Certified correlations of a spin-½ Heisenberg strip with two sites, one hexagon and two heptagons per cell

Each cell n ∈ ℤ has spins aₙ and bₙ of length ½ (ħ = 1), and

H = Σₙ [0.75 (aₙ·bₙ₊₁ + bₙ·aₙ₊₂) + aₙ·aₙ₊₂].

Bound the mean of O = bₙ·aₙ₊₁, averaged over n, in every ground state, and then other correlations.

Bounds are rounded outwards (lower ones down, upper ones up). Widths come from the printed bounds.

The spectrum of O runs from −0.75 to 0.25. A matrix-product state of bond dimension χ = 48 has energy at most U = −0.8151 per cell. A ground state of H is a trial state for H + tΣₙO, so if that operator's energy is at least L(t), then t⟨O⟩ ≥ L(t) − U.

For t = 1, that operator is the sum of the translates of

K = 0.75 a₁·b₂ + 0.75 b₁·a₃ + a₁·a₃ + b₂·a₃.

The cluster also holds a₂, which this operator leaves free but the sectors count. The sectors of K begin at −1.125 for total spin ½, −0.968 for 3/2 and 0.875 for 5/2. So ⟨O⟩ ≥ (−1.125 + 0.8151)/1 ≥ −0.310.

Averaged over translations, any state's density matrix on the consecutive sites a₁, b₁, a₂, b₂, a₃, b₃, a₄, b₄, a₅, b₅ (written a₁…b₅) has equal marginals on its first and last eight spins. Minimizing the energy over all such matrices, at round values of t picked with hindsight from the optimization below, gives:

t | L(t) | ⟨O⟩
−5 | −1.992 | ≤ 0.236
−2 | −1.265 | ≤ 0.225
−1 | −1.045 | ≤ 0.230
0.2 | −0.8473 | ≥ −0.161
0.5 | −0.823 | ≥ −0.016
1 | −0.852 | ≥ −0.037

With t optimized for each side, and shown rounded, the interval closes as follows. Each row rests on separate certificates, which are not printed. At infinite t, H drops out, which leaves a bound on O alone, such as an end of its spectrum. Widths are fractions of the operator's spectral range.

best cluster tried of each length, by L(0) | L(0) | best t (lower, upper) | ⟨O⟩ | width | time
a₁…a₃ | −1.185 | 1.36, −∞ | −0.252 to 0.25 | 50% | 0.04 s
a₁…b₃ | −1.185 | 1.36, −∞ | −0.252 to 0.25 | 50% | 0.05 s
a₁…a₄ | −1.035 | 1.19, −∞ | −0.162 to 0.25 | 41% | 0.07 s
a₁…b₄ | −0.971 | 0.9677, −∞ | −0.116 to 0.25 | 37% | 0.1 s
a₁…a₅ | −0.880 | 0.675, −1.8 | −0.019 to 0.231 | 25% | 0.2 s
a₁…b₅ | −0.872 | 0.705, −1.6 | −0.002 to 0.225 | 23% | 0.7 s

Without any U, a₁…b₅ allows −0.75 to 0.25; with U = −0.515 (χ = 1), −0.336 to 0.25; with U = −0.616 (χ = 2), −0.234 to 0.25; with U = −0.72 (χ = 4), −0.121 to 0.25; with U = −0.77 (χ = 8), −0.061 to 0.244.

The same method bounds other means. The last two columns, from the density matrix that gives L(0) and from the trial state, are uncertified.

operator | spectral range | proved on a₁…b₅ | width | at L(0) | trial state
aₙ·bₙ₊₁ | 1 | −0.624 to −0.143 | 48% | −0.395 | −0.346
bₙ·aₙ₊₂ | 1 | −0.619 to −0.138 | 48% | −0.400 | −0.385
aₙ·aₙ₊₂ | 1 | −0.413 to −0.078 | 34% | −0.275 | −0.267
aₙ·bₙ | 1 | −0.003 to 0.221 | 22% | 0.130 | 0.133
bₙ·aₙ₊₁ | 1 | −0.002 to 0.225 | 23% | 0.131 | 0.121
aₙ·aₙ₊₁ | 1 | −0.156 to 0.023 | 18% | −0.059 | −0.050
bₙ·bₙ₊₁ | 1 | −0.212 to 0.061 | 27% | −0.082 | −0.077
bₙ·bₙ₊₂ | 1 | −0.410 to 0.008 | 42% | −0.247 | −0.206
aₙ·bₙ₊₂ | 1 | −0.226 to 0.168 | 39% | −0.003 | −0.016

The signs of ⟨aₙ·bₙ⟩, ⟨bₙ·aₙ₊₁⟩, ⟨aₙ·aₙ₊₁⟩, ⟨bₙ·bₙ₊₁⟩, ⟨bₙ·bₙ₊₂⟩ and ⟨aₙ·bₙ₊₂⟩ stay open.